Be₂⁷⁺ at a bond length of 2.5, lowest δu state: bounding the mean distance from a nucleus from both sides by a moment bootstrap

An electron moves around two fixed nuclei on the z axis: A, of charge 4, at z = −1.25, and B, of charge 4, at z = 1.25. Its distances are a from A and b from B. E is the lowest level with angular momentum 2 about the z axis that is odd in z. In atomic units, without the constant Coulomb energy between A and B,
  H = −∇²/2 + V, with V = −4/a − 4/b.
Take it as known from a trial state that E ≤ −1.88136. The trial state's other means are not bounds, however. The task is to bound the mean distance from a nucleus in the exact state, without a basis set.

The configurations are |a − b| ≤ 2.5 ≤ a + b. Let c = (a² + b² − 6.25)/(2ab), the cosine of the angle between the directions to A and B. Also z = (a² − b²)/5. The lowest state is unique and has no nodes beyond those that its symmetry forces, so it is χ times a function of a and b that is symmetric in a and b, where χ = (x + iy)²z. As ∇²χ = 0, ∇²(χf) = χΔf, where Δf = ∇²f + 2∇χ·∇f/χ. Then
  |∇a|² = 1, |∇b|² = 1, ∇a·∇b = c, Δa = 5/(2az) + 8/a, Δb = 8/b − 5/(2bz).
The quantity to bound is the mean of O = a/2 + b/2. In the trial state, which comes from a large variational calculation, this mean is about 2.731 (computed).

Let ψ be the lowest state, ⟨X⟩ the mean of X with weight |ψ|², and g = ∇ ln(ψ/χ). For any function f, ⟨f(H − E)⟩ = 0, which after integrating by parts reads
  ⟨f|g|²/2 + f(V − E) − Δf/4⟩ = 0.
For any vector field Y, integrating by parts gives
  ⟨Y·g + div Y/2⟩ = 0,
where div includes the weight |χ|², so that div(h∇v) = ∇h·∇v + hΔv. Here Y and ∇f must stay bounded near the charges, have no jumps, and grow at most like a power, so that no boundary term is left. The bootstrap keeps a few of these identities, forgets that they come from a wave function, and allows any probability distribution of the configuration and of g that satisfies them. The bound is the most extreme mean of any allowed distribution. An identity that this distribution already satisfies can't improve it alone. One that it violates may not either, if other distributions tie with it. To prove a bound, add the identities with multipliers, so that f and Y become sums. Completing the square in g gives
  ⟨f(V − E) − Δf/4 + div Y/2 − |Y|²/(2f)⟩ ≤ 0, provided that f ≥ 0.
As f ≥ 0, this stays true with E raised to −1.88136. Call the function in these brackets U. Then if O + U ≥ C everywhere, ⟨O⟩ ≥ C, and if O − U ≤ C everywhere, ⟨O⟩ ≤ C. “Proved” means that this was verified rigorously for all configurations by Bernstein subdivision. Proved bounds are rounded outwards. Limits are for ε → 0⁺, and a vanishing probability can still add to a mean that is large there. The distributions are rounded, so they meet even the kept identities only to within about 3% of their terms.

Each round scans a list of 16 simple identities for single additions, taking each f with its matching Y. It also looks for groups, by adding all the identities up to some degree and, if they gain, dropping the least useful in turn. It sets aside additions that gain too little, are numerically doubtful, or would bring more than 6 new identities or 14 in all. Of the rest it keeps the one with the largest estimate of ln(old gap/new gap)/(n + 1), even if another has a better bound. Here n is the number of identities added, and the gap is to the trial state's mean of O. Any other additions shown are picked afterwards, and only if their bounds are worse and don't nearly tie. The tests on the distributions also come afterwards, and play no part in the choice.

First the lower bound. Start with (1) and (2):
  (1) f = 1: ⟨|g|²⟩/2 − 4⟨1/a⟩ − 4⟨1/b⟩ − E = 0.
  (2) Y = ∇a + ∇b: ⟨∇a·g⟩ + ⟨∇b·g⟩ + 5⟨1/(az)⟩/4 − 5⟨1/(bz)⟩/4 + 4⟨1/a⟩ + 4⟨1/b⟩ = 0.
With f = 0.24 and Y = 0.4∇a + 0.4∇b, ⟨O⟩ ≥ 1.87 is proved.
The allowed distribution with the smallest ⟨O⟩ is about this one (computed), which no wave function has:
  probability 1 at a = 3.13, b = 0.63 (on the axis, on the side of B), with g = −1.67∇a − 1.67∇b

Round 1. Some of the candidate identities, tested on this distribution with E = −1.88136:
  (3) f = a + b: ⟨(a + b)|g|²⟩/2 − 5⟨1/(az)⟩/8 + 5⟨1/(bz)⟩/8 − 2⟨1/a⟩ − 2⟨1/b⟩ − 8 − 4⟨a/b⟩ − 4⟨b/a⟩ − E⟨a + b⟩ = 0.
    Here the left side is 21.0 − 0.1 + 0.5 − 0.6 − 3.2 − 8.0 − 19.9 − 0.8 + 7.1 ≈ −4.0.
  (4) Y = a∇a + b∇b: ⟨a∇a·g⟩ + ⟨b∇b·g⟩ + 9 = 0.
    Here the left side is −10.5 − 2.1 + 9.0 ≈ −3.6.
  (5) Y = a∇b + b∇a: ⟨b∇a·g⟩ + ⟨a∇b·g⟩ − 5⟨a/(bz)⟩/4 + 5⟨b/(az)⟩/4 + 4⟨a/b⟩ + 4⟨b/a⟩ + ⟨c⟩ = 0.
    Here the left side is −2.1 − 10.5 − 3.3 + 0.1 + 19.9 + 0.8 + 1.0 ≈ 5.9.
  (6) f = a² + b²: ⟨(a² + b²)|g|²⟩/2 − 9 − 4⟨a²/b⟩ − 4⟨a⟩ − 4⟨b²/a⟩ − 4⟨b⟩ − E⟨a² + b²⟩ = 0.
    Here the left side is 56.9 − 9.0 − 62.2 − 12.5 − 0.5 − 2.5 + 19.2 ≈ −10.6.
  (7) Y = a²∇b + b²∇a: ⟨b²∇a·g⟩ + ⟨a²∇b·g⟩ − 5⟨a²/(bz)⟩/4 + 5⟨b²/(az)⟩/4 + 4⟨a²/b⟩ + 4⟨b²/a⟩ + ⟨ac⟩ + ⟨bc⟩ = 0.
    Here the left side is −1.3 − 32.7 − 10.3 + 0.08 + 62.2 + 0.5 + 3.1 + 0.6 ≈ 22.2.
  (8) Y = a²∇a + b²∇b: ⟨a²∇a·g⟩ + ⟨b²∇b·g⟩ + 5⟨a/z⟩/4 − 5⟨b/z⟩/4 + 5⟨a⟩ + 5⟨b⟩ = 0.
    Here the left side is −32.7 − 1.3 + 2.1 − 0.4 + 15.7 + 3.2 ≈ −13.4.
Adding identities to those kept so far would give (computed):
  (6), (7) and (8): ⟨O⟩ ≥ 2.40
  (3), (4) and (5): ⟨O⟩ ≥ 2.43
Keep (3), (4) and (5). Leaving one of them out would give, for example (computed):
  (3) and (4) alone: ⟨O⟩ ≥ 2.09
  (3) and (5) alone: ⟨O⟩ ≥ 2.30
With f = 3.54 + 0.0009a + 0.0009b and Y = (4.1 − 0.4a + 0.37b)∇a + (4.1 + 0.37a − 0.4b)∇b, ⟨O⟩ ≥ 2.42 is proved.

Round 2. Some of the candidate identities:
  (9) f = a³ + b³: ⟨(a³ + b³)|g|²⟩/2 − 15⟨a/z⟩/8 + 15⟨b/z⟩/8 − 15⟨a⟩/2 − 15⟨b⟩/2 − 4⟨a³/b⟩ − 4⟨a²⟩ − 4⟨b³/a⟩ − 4⟨b²⟩ − E⟨a³ + b³⟩ = 0.
  (10) Y = a³∇b + b³∇a: ⟨b³∇a·g⟩ + ⟨a³∇b·g⟩ − 5⟨a³/(bz)⟩/4 + 5⟨b³/(az)⟩/4 + 4⟨a³/b⟩ + 4⟨b³/a⟩ + 3⟨a²c⟩/2 + 3⟨b²c⟩/2 = 0.
  (11) Y = a³∇a + b³∇b: ⟨a³∇a·g⟩ + ⟨b³∇b·g⟩ + 5⟨a²/z⟩/4 − 5⟨b²/z⟩/4 + 11⟨a²⟩/2 + 11⟨b²⟩/2 = 0.
  (12) f = ab: ⟨ab|g|²⟩/2 + 5⟨a/(bz)⟩/8 − 5⟨b/(az)⟩/8 − 2⟨a/b⟩ − 2⟨b/a⟩ − 4⟨a⟩ − 4⟨b⟩ − ⟨c⟩/2 − E⟨ab⟩ = 0.
  (13) Y = ab∇a + ab∇b: ⟨ab∇a·g⟩ + ⟨ab∇b·g⟩ − 5⟨a/z⟩/4 + 5⟨b/z⟩/4 + ⟨a(9 + c)⟩/2 + ⟨b(9 + c)⟩/2 = 0.
  (14) f = a²b + ab²: ⟨(a²b + ab²)|g|²⟩/2 + 5⟨a²/(bz)⟩/8 + 5⟨a/z⟩/4 − 5⟨b²/(az)⟩/8 − 5⟨b/z⟩/4 − 2⟨a²/b⟩ − 9⟨a⟩/2 − 2⟨b²/a⟩ − 9⟨b⟩/2 − 4⟨a²⟩ − 8⟨ab⟩ − ⟨ac⟩ − 4⟨b²⟩ − ⟨bc⟩ − E⟨a²b + ab²⟩ = 0.
  (15) Y = a²b∇b + ab²∇a: ⟨ab²∇a·g⟩ + ⟨a²b∇b·g⟩ − 5⟨a²/z⟩/4 + 5⟨b²/z⟩/4 + 9⟨a²⟩/2 + 9⟨b²⟩/2 + 2⟨abc⟩ = 0.
  (16) Y = a²b∇a + ab²∇b: ⟨a²b∇a·g⟩ + ⟨ab²∇b·g⟩ + 10⟨ab⟩ + ⟨a²c⟩/2 + ⟨b²c⟩/2 = 0.
Adding identities to those kept so far would give (computed):
  (9), (10) and (11): ⟨O⟩ ≥ 2.51
  (12) and (13): ⟨O⟩ ≥ 2.50
  (6), (12) and (14): ⟨O⟩ ≥ 2.64
  (6), (7) and (8): ⟨O⟩ ≥ 2.51
  (14), (15) and (16): ⟨O⟩ ≥ 2.50
Keep (6), (12) and (14). Leaving one of them out would give, for example (computed):
  (6) and (12) alone: ⟨O⟩ ≥ 2.49
  (6) and (14) alone: ⟨O⟩ ≥ 2.49
With f = 6.826 + 0.964a + 0.964b − 0.14a² − 0.54ab − 0.14b² + 0.04a²b + 0.04ab² and Y = (10.09 − 1.2a + 0.4b)∇a + (10.09 + 0.4a − 1.2b)∇b, ⟨O⟩ ≥ 2.638 is proved.
The allowed distribution with the smallest ⟨O⟩ is left out, because once rounded it would make an addition that gains look useless.

Round 3. Adding identities to those kept so far would give (computed):
  (7): ⟨O⟩ ≥ 2.661
  (8): ⟨O⟩ ≥ 2.649
  (11): ⟨O⟩ ≥ 2.647
Keep (7). With f = 7.014 + 0.87a + 0.87b − 0.17a² − 0.55ab − 0.17b² + 0.04a²b + 0.04ab² and Y = (10.2 − 1.4a + 0.4b − 0.07b²)∇a + (10.2 + 0.4a − 1.4b − 0.07a²)∇b, ⟨O⟩ ≥ 2.658 is proved.
One more round was tried, but did not end in a better proved bound.

Now the upper bound. Start with (1) and (2).
No bound is found with these alone, so the search first adds (3) and (5).
With f = 0.02 + 0.64a + 0.64b and Y = (1 + 0.8b)∇a + (1 + 0.8a)∇b, ⟨O⟩ ≤ 2.914 is proved.

Round 1. Adding identities to those kept so far would give (computed):
  (9), (10) and (11): ⟨O⟩ ≤ 2.841
  (12) and (13): ⟨O⟩ ≤ 2.905
  (6), (7) and (8): ⟨O⟩ ≤ 2.814
  (4): no gain (meaning under about 1% of what is left to gain)
Keep (6), (7) and (8). Leaving one of them out would give, for example (computed):
  (6) and (7) alone: ⟨O⟩ ≤ 2.840
  (6) and (8) alone: no gain
With f = 1.08 + 0.345a + 0.345b + 0.088a² + 0.088b² and Y = (1.74 + 0.38b + 0.04a² + 0.13b²)∇a + (1.74 + 0.38a + 0.13a² + 0.04b²)∇b, ⟨O⟩ ≤ 2.818 is proved.

Round 2. Adding identities to those kept so far would give (computed):
  (4): ⟨O⟩ ≤ 2.748
  (13): ⟨O⟩ ≤ 2.781
Keep (4). With f = −1.347 + 0.914a + 0.914b + 0.0464a² + 0.0464b² and Y = (−0.5 + 0.8a + 0.7b − 0.046a² + 0.136b²)∇a + (−0.5 + 0.7a + 0.8b + 0.136a² − 0.046b²)∇b, ⟨O⟩ ≤ 2.7484 is proved.
The allowed distribution with the largest ⟨O⟩ is about this one (computed), which no wave function has:
  probability 0.592 at a = 4.12, b = 2.45 (on the side of B), with g = −0.794∇a − 1.11∇b
  probability 0.4 at a = 2.58, b = 1.38 (on the side of B), with g = −0.93∇a − 1.21∇b
  probability 0.008 at a = 2.7, b = 0.2 (on the axis, on the side of B), with g = −0.894∇a − 1.55∇b
  probability 0.1ε² at a = 1/ε + 2.5, b = 1/ε (far away, on the axis, on the side of B), with g = −0.97∇a − 0.97∇b

Round 3. Some of the candidate identities, tested on this distribution with E = −1.88136:
  (12) as above.
    Here the left side is 12.3 + 0.8 − 0.2 − 3.7 − 1.1 − 14.0 − 8.0 − 0.3 + 14.1 ≈ −0.1.
  (13) as above.
    Here the left side is −12.3 − 12.9 − 2.8 + 1.6 + 16.9 + 9.7 ≈ 0.2.
  (9) as above.
    Here the left side tends to +∞.
  (10) as above.
    Here the left side tends to −∞.
  (11) as above.
    Here the left side tends to −∞.
  (14) as above.
    Here the left side tends to +∞.
  (15) as above.
    Here the left side tends to −∞.
  (16) as above.
    Here the left side tends to −∞.
Adding identities to those kept so far would give (computed):
  (12) and (13): ⟨O⟩ ≤ 2.7405
  (9), (10) and (11): ⟨O⟩ ≤ 2.7352
  (13): ⟨O⟩ ≤ 2.7438
  (14), (15) and (16): ⟨O⟩ ≤ 2.7414
Keep (9), (10) and (11). Leaving one of them out would give, for example (computed):
  (9) and (11) alone: ⟨O⟩ ≤ 2.7434
With f = −0.4257 + 0.6294a + 0.6294b + 0.0615a² + 0.0615b² + 0.0088a³ + 0.0088b³ and Y = (0.321 + 0.33a + 0.55b + 0.065a² + 0.094b² − 0.002a³ + 0.017b³)∇a + (0.321 + 0.55a + 0.33b + 0.094a² + 0.065b² + 0.017a³ − 0.002b³)∇b, ⟨O⟩ ≤ 2.7354 is proved.
The allowed distribution with the largest ⟨O⟩ is about this one (computed), which no wave function has:
  probability 0.61 at a = 3.16, b = 1.97 (on the side of B), with g = −0.882∇a − 1.11∇b
  probability 0.18 at a = 4.87, b = 3.43 (on the side of B), with g = −0.828∇a − 1.08∇b
  probability 0.11 at a = 2.32, b = 0.87 (on the side of B), with g = −0.95∇a − 1.28∇b
  probability 0.1 at a = 3.73, b = 1.23 (on the axis, on the side of B), with g = −0.778∇a − 1.23∇b

Round 4. Some of the candidate identities, tested on this distribution with E = −1.88136:
  (12) as above.
    Here the left side is 12.4 + 0.8 − 0.3 − 3.7 − 1.2 − 13.7 − 8.2 − 0.3 + 14.1 ≈ −0.1.
  (13) as above.
    Here the left side is −12.4 − 12.9 − 3.0 + 1.7 + 16.6 + 9.9 ≈ −0.1.
Adding identities to those kept so far would give (computed):
  (12) and (13): ⟨O⟩ ≤ 2.7328
Keep (12) and (13). Leaving one of them out would give, for example (computed):
  (12) alone: ⟨O⟩ ≤ 2.7340
  (13) alone: ⟨O⟩ ≤ 2.7348
With f = −0.1922 − 0.00645a − 0.00645b + 0.1378a² + 0.1ab + 0.1378b² + 0.00646a³ + 0.00646b³ and Y = (0.017 − 0.19a + 0.095b + 0.19a² + 0.1ab + 0.0828b² − 0.011a³ + 0.0235b³)∇a + (0.017 + 0.095a − 0.19b + 0.0828a² + 0.1ab + 0.19b² + 0.0235a³ − 0.011b³)∇b, ⟨O⟩ ≤ 2.7329 is proved.

Together, 2.658 ≤ ⟨O⟩ ≤ 2.7329.